The one-dimensional soft-Coulomb model of [H–He–H–H]²⁺

Three electrons on a continuous line repel by w(r) = 1/√(r² + 2.25), in atomic units. Fixed nuclei of charges 1, 2, 1 and 1 at x = −3.75, −1.25, 1.75 and 3.75 attract each with v(x) = −1/√((x + 3.75)² + 2.25) − 2/√((x + 1.25)² + 2.25) − 1/√((x − 1.75)² + 2.25) − 1/√((x − 3.75)² + 2.25). E is the lowest doublet, and E′ the lowest quartet. Nuclear repulsion is not included.

Bounds, including those on v, orbital energies and Onsager's cost, are rounded outwards (lower ones down, upper ones up). Gaps and the percentage recovered come from the printed numbers.

Cutting the line at ±12 with Neumann conditions can only lower E, and v ≥ −0.440 outside. With one, two or three electrons out there, their repulsion dropped and the rest bounded as below, the energy is at least −3.400 − 0.440 = −3.840, −1.930 − 2 × 0.440 = −2.810 or −3 × 0.440 = −1.320. So a lower bound for |x| < 12 holds on the whole line, up to −3.840.

At the nuclei, v(−3.75) = −2/3 − 2/√8.5 − 1/√32.5 − 1/√58.5 = −1.659, v(−1.25) = −1/√8.5 − 4/3 − 1/√11.25 − 1/√27.25 = −2.166, v(1.75) = −1/√32.5 − 2/√11.25 − 2/3 − 1/√6.25 = −1.838 and v(3.75) = −1/√58.5 − 2/√27.25 − 1/√6.25 − 2/3 = −1.581. Inside the cuts, orbitals 1 to 4 have energies of at least −1.930, −1.645, −1.410, −1.168. Dropping w gives E ≥ −2 × 1.930 − 1.645 = −5.505.

Onsager: w is positive definite, so the three electrons with countercharges 0.5, 1.2, 0.8 and 0.4 at −3.75, −1.25, 1.75 and 3.75 have energy ≥ 0, self-terms included. In place of their repulsion, v becomes −0.5/√((x + 3.75)² + 2.25) − 0.8/√((x + 1.25)² + 2.25) − 0.2/√((x − 1.75)² + 2.25) − 0.6/√((x − 3.75)² + 2.25), at a cost of ½(3 + 0.5² + 1.2² + 0.8² + 0.4²)w(0) + 0.32w(2) + 0.6w(2.5) + 0.96w(3) + 0.48w(5) + 0.4w(5.5) + 0.2w(7.5) ≤ 2.639. The new levels inside the cuts give E ≥ −2 × 0.748 − 0.599 − 2.639 = −4.734, recovering 71% of w's effect (about 1.08).

A preliminary trial state gives E ≤ −4.42. Bazley's inequality w ≥ P[P(w + c)⁻¹P]⁻¹P − c holds for any projection P and shift c > 0. If P keeps the orbital products with energy under the cutoff −4.42 + 3c, all others stay at or above −4.42, and a finite matrix gives the bound. Projected singly, the pairs in the orbitals (1,1,2), even or odd under exchange, would trade means for harmonic means:
pair | number | ⟨w⟩ | 1/⟨1/(w + 0.05)⟩ − 0.05
(1,1) even | 1 | 0.500 | 0.459
(1,2) odd | 1.5 | 0.377 − 0.066 ≈ 0.311 | 0.282
(1,2) even | 0.5 | 0.377 + 0.066 ≈ 0.443 | 0.387
First order is about −5.505 + 0.500 + 1.5 × 0.311 + 0.5 × 0.443 ≈ −4.317. The cutoff −4.27 keeps 23 doublets and gives −4.431. The best trial state's main configurations in the first eight orbitals have these uncertified weights.
orbitals | energy | in that matrix's lowest state | in the best trial state
(1,1,2) | −2 × 1.930 − 1.645 = −5.505 | 0.7680 | 0.7638
(1,1,3) | −2 × 1.930 − 1.410 = −5.270 | 0.0851 | 0.0821
(1,2,3) | −1.930 − 1.645 − 1.410 = −4.985 | 0.0716 | 0.0749
(1,1,4) | −2 × 1.930 − 1.168 = −5.028 | 0.0603 | 0.0621
(1,2,2) | −1.930 − 2 × 1.645 = −5.220 | 0.0050 | 0.0033
(1,2,4) | −1.930 − 1.645 − 1.168 = −4.743 | 0.0023 | 0.0028
(1,3,4) | −1.930 − 1.410 − 1.168 = −4.508 | 0.0021 | 0.0026
all others | – | 0.0056 | 0.0084

Rayleigh–Ritz with walls at ±12 gives upper bounds, and gaps are relative to w's effect, 1.08.
c | cutoff | Neumann states | lower | upper | gap | time
0.05 | −4.27 | 23 | −4.4305 | −4.4232 | 0.68% | 50 ms
0.2 | −3.82 | 56 | −4.4270 | −4.4248 | 0.20% | 30 ms
0.5 | −2.92 | 198 | −4.42582 | −4.42541 | 0.038% | 70 ms
1 | −1.42 | 755 | −4.425577 | −4.425517 | 0.0056% | 0.44 s
With fewer states, Neumann cuts at ±5 give −4.489 inside but only −4.677 outside, and walls there give −4.365. Neumann cuts at ±7 give −4.428 inside and −4.221 outside, and walls there give −4.423. Altogether −4.425577 ≤ E ≤ −4.425517.

The same method encloses the other state.
state | bound without w (inside the cuts) | main orbitals and weight | lower | upper | minus E
lowest quartet | −4.985 | (1,2,3), 90% | −4.1522056 | −4.1522000 | [0.2733114, 0.2733770]

Moving the four nuclei gives:
spacings | nuclear repulsion | that plus E | E′ − E
1.5, 2, 1 | 3.3672 | [−1.77945, −1.77933] | [0.51423, 0.51439]
2, 2.5, 1.5 | 2.7981 | [−1.96044, −1.96036] | [0.36867, 0.36887]
2.5, 3, 2 | 2.3715653 | [−2.054012, −2.053951] | [0.2733114, 0.2733770]
3, 3.5, 2.5 | 2.0474 | [−2.09655, −2.09640] | [0.21359, 0.21380]
4, 4.5, 3.5 | 1.5967 | [−2.10580, −2.10546] | [0.15056, 0.15099]
The total falls at each step outwards.